Weighted clusters for the spin-1/2 XXZ model on the bilayer breathing kagome lattice, J = (0.5, 1, 0.6), Δ = 2

Spins 1/2 sit on the infinite bilayer breathing kagome lattice. Its 2D cell has six sites (A1 to A6), and A2(1,−1) is A2 shifted by (1,−1) cells. Each cell's 15 bonds form three symmetry classes:
class 1, J₁ = 0.5: A1–A2, A1–A3, A2–A3, A4–A5, A4–A6, A5–A6 (in a layer, making triangles)
class 2, J₂ = 1: A1–A2(1,−1), A1–A3(0,−1), A2–A3(−1,0), A4–A5(0,−1), A4–A6(1,−1), A5–A6(1,0) (in a layer, making triangles)
class 3, J₃ = 0.6: A1–A4, A2–A6, A3–A5 (rungs, making dimers)
H = Σ J (SˣᵢSˣⱼ + SʸᵢSʸⱼ + Δ SᶻᵢSᶻⱼ) counts each bond once, with Δ = 2 and ħ = 1. Bound the ground-state energy per site, e.

Bounds are rounded outwards (lower ones down, upper ones up). Gaps and percentages come from the printed numbers.

Let t₁, t₂, t₃ be the means of ⟨SˣSˣ + SʸSʸ⟩ over each class and z₁, z₂, z₃ those of ⟨SᶻSᶻ⟩ over each class. Then e = 0.5 t₁ + t₂ + 0.3 t₃ + z₁ + 2z₂ + 0.6 z₃. One bond splits by its total Sᶻ, with levels −0.5, 0, 0.25 in class 1; −1, 0, 0.5 in class 2; −0.6, 0, 0.3 in class 3. Term by term, e ≥ −0.5 − 1 − (1/2) × 0.6 = −1.8000.

Any state bounds e from above. These repeat a unit along the given cell vectors, perhaps with commuting or disjoint gates on top, so that interval arithmetic can evaluate them on the infinite lattice.
optimized unit | repeated by | e ≤
six unentangled spins | (1,0) (0,1) | −0.4173
six spins with 15 commuting gates exp(−iθSᶻSᶻ), one a bond, in local axes | (1,0) (0,1) | −0.5129
one 12-site cluster | (1,0) (1,−2) | −0.5525
two 12-site clusters joined by eight 3-site gates | (2,−4) (1,0) | −0.5584

For Anderson's cluster bound, spread one cell's total couplings, 3 for t₁, 6 for t₂, 1.8 for t₃, 6 for z₁, 12 for z₂ and 3.6 for z₃, over the matching terms in a cluster, to make an operator W. Averaged over its symmetry copies, ⟨W⟩ = 6e in the ground state, so e ≥ λ/6 for its lowest eigenvalue λ. The weights can be tuned, and other terms added with weights that cancel over equivalent places, since neither changes that average. These are five of 38 clusters tried with tuned weights, each the best trade-off of bound and simplicity in its size range, except IV, picked as a weaker contrast:
I, A1 with its five neighbours and two further sites: A1, A4, A2, A3, A3(0,−1), A2(1,−1), A5(0,−1), A6(1,−1)
II, a class-2 bond with its seven neighbours and one further site: A1, A2(1,−1), A3(0,−1), A5(0,−1), A4, A6(1,−1), A3, A3(1,−1), A2, A1(1,−1)
III, a class-2 triangle with its nine neighbours: A1, A3(0,−1), A2(1,−1), A4, A5(0,−1), A6(1,−1), A2, A3, A1(0,−1), A2(0,−1), A1(1,−1), A3(1,−1)
IV, a hexagon with six of its twelve neighbours: A1, A2, A3(−1,0), A1(−1,0), A2(0,−1), A3(0,−1), A4, A6, A4(−1,0), A5(−1,0), A5(0,−1), A6(0,−1)
V, a square with its ten neighbours: A1, A2, A6, A4, A3, A5, A3(−1,0), A3(0,−1), A5(−1,0), A5(0,−1), A1(−1,1), A2(1,−1), A4(−1,1), A6(1,−1)

The table has certified lower bounds on e, with the number of free weights in brackets. The gap is from a row's best bound to the best trial state's energy, relative to that energy's magnitude, 0.5584.
cluster | sites | bonds by class | equal weights | tuned weights | added pair terms | added four-site terms | gap | seconds
I | 8 | 3+6+3 | −0.6967 | −0.6176 (10) | −0.6170 (14) | −0.6122 (74) | 9.6% | 0.7
II | 10 | 6+6+3 | −0.6967 | −0.6132 (12) | −0.6125 (26) | not run | 9.7% | 0.8
III | 12 | 9+6+3 | −0.6967 | −0.6115 (4) | none free | not run | 9.5% | 0.9
IV | 12 | 6+6+6 | −1.1060 | none free | none free | none free | 98% | 0.3
V | 14 | 6+12+7 | −0.6461 | −0.6076 (12) | −0.6052 (26) | not run | 8.4% | 7
On V, tuned weights close 44% of the gap from −0.6461 and added pair terms 2.7%. The 8 sites of I beat the 12 of IV by 0.4938.

Number the sites of III from 1 to 12. Each row's terms share its weight evenly.
for | terms | equal weight | mean in a ground state of that W | tuned weight
t₁ | 1–7, 1–8, 2–9, 2–10, 3–11, 3–12 | 2 | 0.000 | 2.73
t₁ | 7–8, 9–10, 11–12 | 1 | −0.500 | 0.27
t₂ | 1–2, 1–3, 2–3 | 3 | −0.146 | 4.76
t₂ | 4–5, 4–6, 5–6 | 3 | −0.146 | 1.24
t₃ | 1–4, 2–5, 3–6 | 1.8 | −0.350 | 1.8
z₁ | 1–7, 1–8, 2–9, 2–10, 3–11, 3–12 | 4 | 0.000 | 4.59
z₁ | 7–8, 9–10, 11–12 | 2 | −0.250 | 1.41
z₂ | 1–2, 1–3, 2–3 | 6 | −0.081 | 10.93
z₂ | 4–5, 4–6, 5–6 | 6 | −0.081 | 1.07
z₃ | 1–4, 2–5, 3–6 | 3.6 | −0.195 | 3.6
Equal weights let z₁ be −0.250 on 7–8 but 0.000 on the equivalent 1–7. Tuning gives these two terms the weights 0.47 and 0.77, and both means become −0.071 in a mixture of the tuned W's lowest states. For total Sᶻ = 0, 1, 2, 3, 4, W's lowest levels are −3.6691, −3.6305, −3.4982, −3.1347, −2.1557, and no other sector goes below the least of them. With these rounded weights, interval Cholesky factorization proves W ≥ −3.6691, so e ≥ −0.6116. The table's −0.6115 comes from a separate certificate, with the weights tuned to seven decimals.

The best lower bound is the table's entry for V with added pair terms, whose certificate isn't printed. So −0.6052 ≤ e ≤ −0.5584, which is 0.1411 to 0.1879 below the unentangled state's −0.4173.
uncertified mean | optimum of cluster V | best trial state | difference × coefficient in e
t₁ | −0.0932 | −0.0471 | 0.0231
t₂ | −0.1343 | −0.1227 | 0.0116
t₃ | −0.2907 | −0.2775 | 0.0040
z₁ | −0.0687 | −0.0517 | 0.0170
z₂ | −0.0795 | −0.0793 | 0.0004
z₃ | −0.1823 | −0.1978 | −0.0093
The last column adds up to 0.0468, which is cluster V's gap.

Retuning cluster III, without added terms, at other values of Δ gives these bounds, beside some of its uncertified means:
Δ | e ≥ | z₁ | z₂ | z₃
0.5 | −0.3796 | −0.05 | −0.07 | −0.14
1 | −0.4513 | −0.06 | −0.07 | −0.15
1.5 | −0.5291 | −0.07 | −0.08 | −0.17
2.5 | −0.6972 | −0.07 | −0.08 | −0.19
3 | −0.7854 | −0.08 | −0.08 | −0.20
4 | −0.9672 | −0.08 | −0.08 | −0.21
Used as a trial state at another Δ, the original ground state has energy e + (0.5 z₁ + z₂ + 0.3 z₃)(Δ − 2), which can't be below that row's bound. Since e ≤ −0.5584, Δ = 4 gives 0.5 z₁ + z₂ + 0.3 z₃ ≥ (−0.9672 + 0.5584)/2 ≥ −0.205 and Δ = 0.5 gives 0.5 z₁ + z₂ + 0.3 z₃ ≤ (−0.3796 + 0.5584)/(−1.5) ≤ −0.119.